Stability against breakup of charges (−2, +2, −3, +3) of masses (3, 2, 1.5, 1)

Four point charges move in continuous three-dimensional space, with H = Σ pᵢ²/2mᵢ + Σᵢ<ⱼ qᵢqⱼ/rᵢⱼ and ħ = 1. Particles 1 to 4 have charges −2, +2, −3, +3 and masses 3, 2, 1.5, 1. E is the bottom of the spectrum, at zero total momentum. Labels such as 12 name groups of particles. Is there a bound state, and by how much?

All bounds are rounded outwards (lower ones down, upper ones up), with T and the required −V rounded up. Percentages come from the printed numbers and, except the first trial function's, are rounded down.

By the HVZ theorem the continuum starts at the lowest breakup into two fragments. A trial energy proves binding only against lower bounds on those. A fragment with no attraction counts as 0, and a pair with attraction −g/r and ν = 1/mᵢ + 1/mⱼ has −g²/(2ν). Triples are bounded below by a verified local energy (Barta) or by their pairs. Upper bounds come from Gaussians or from their own breakups. Rounded outwards:
12: g = 4, ν = 5/6, energy −9.6
14: g = 6, ν = 4/3, energy −13.5
23: g = 6, ν = 7/6, energy [−15.429, −15.428]
34: g = 9, ν = 5/3, energy −24.3
123: [−15.448, −15.428], not shown to be below its pair 23
124: [−13.532, −13.500], not shown to be below its pair 14
134: [−24.370, −24.300], not shown to be below its pair 34
234: [−24.492, −24.384], at least 0.34% below its pair 34

The breakups are:
fragments | their charges | energy
12 + 34 | 0, 0 | −33.9
14 + 23 | +1, −1 | [−28.929, −28.928]
234 + 1 | +2, −2 | [−24.492, −24.384]
134 + 2 | −2, +2 | [−24.370, −24.300]
123 + 4 | −3, +3 | [−15.448, −15.428]
124 + 3 | +3, −3 | [−13.532, −13.500]
13 + 24 | −5, +5 | 0
The lowest is 12 + 34.

A first trial function is exp(−Σ aᵢⱼrᵢⱼ²), with a₁₂ = 6.5, a₁₄ = 0.039, a₂₃ = 0.050, a₃₄ = 8.2 and the rest zero. Its kinetic energy is (3/2)Σaν ≈ (3/2)(6.5 × 5/6 + 0.039 × 4/3 + 0.050 × 7/6 + 8.2 × 5/3) ≈ 28.8. Each ⟨1/r⟩ is √(8/(πΩ)), where Ω is the pair's resistance in a network of conductances aᵢⱼ: Ω₁₂ = 0.1533, Ω₁₃ = 11.31, Ω₁₄ = 11.32, Ω₂₃ = 11.29, Ω₂₄ = 11.30, Ω₃₄ = 0.1216. The potential energy is −4 × 4.076 + 6 × 0.4745 − 6 × 0.4743 − 6 × 0.4749 + 6 × 0.4747 − 9 × 4.576 ≈ −57.5. The total, about −28.7, is 15% short of −33.900.

Sums of such Gaussians, with every aᵢⱼ locally optimized as a random search adds terms, under a growing cap on their widths, give in ball arithmetic the upper bounds U. Margins are relative, and rounded down.
Gaussians | U | margin below −33.900 | seconds
1 | −28.7 | −15.4% | 0.08
3 | −32.8 | −3.25% | 0.3
8 | −33.7 | −0.590% | 0.7
20 | −33.884 | −0.0472% | 1.5
60 | −34.162 | 0.772% | 3.0
200 | −34.199 | 0.882% | 9.7

U first passes −33.900 with 60 Gaussians. The system is bound, by at least 0.299. A separate splitting of H into triples gives E ≥ −37.66, so the binding energy is at most 3.76.

In the last trial state (⟨1/r⟩ is rounded so as to raise the energy, and ⟨r⟩ is uncertified):
pairs | qᵢqⱼ | ⟨1/r⟩ | ⟨r⟩ | ⟨r⟩ of the pair alone
12 | −4 | 4.2501 | 0.357 | 0.313
13 | +6 | 1.9983 | 0.728 | –
14 | −6 | 2.4931 | 0.701 | 0.333
23 | −6 | 2.6549 | 0.689 | 0.292
24 | +6 | 1.9763 | 0.744 | –
34 | −9 | 4.9285 | 0.314 | 0.278
Its potential energy is thus V ≤ −68.397, and its kinetic energy is found to be T ≤ 11.438/m₁ + 11.766/m₂ + 15.308/m₃ + 14.300/m₄. For other masses the same state, best dilated, gives E ≤ −V²/(4T). That proves binding if it's below each breakup whose fragments don't have opposite charges, since a 1/r tail binds any that do. For example:
change | T | E ≤ | those breakups ≥ | verdict
m₁ × 0.8 | 35.155 | −33.26 | −33.03 (12 + 34) | bound
m₁ × 1.25 | 33.439 | −34.97 | −34.74 (12 + 34) | bound
m₂ × 0.8 | 35.672 | −32.78 | −32.65 (12 + 34) | bound
m₂ × 1.25 | 33.025 | −35.41 | −35.21 (12 + 34) | bound
m₃ × 0.8 | 36.753 | −31.82 | −31.70 (12 + 34) | bound
m₃ × 1.25 | 32.160 | −36.36 | −36.02 (12 + 34) | bound
m₄ × 0.8 | 37.776 | −30.95 | −30.74 (12 + 34) | bound
m₄ × 1.25 | 31.341 | −37.31 | −37.22 (12 + 34) | bound
At the original masses it's enough that −V ≥ 68.101 > √(4 × 34.201 × 33.900). The repulsions add up to at most 23.85 and can only raise thresholds, so they could all be 1.2% stronger.

Suppose that only one level of the trial state's symmetry lay below ρ = −33.900, which isn't proved. With the state's variance of 50.2 and ρ − U ≥ 0.299, Temple's inequality would give E ≥ −34.1995 − 50.2/0.299 ≥ −203, no better than −37.66. A further calculation, which weights the residual by the inverse kinetic energy (Lehmann and Goerisch), would give −34.533. Without the hypothesis, this shows only that some level lies between that value and ρ.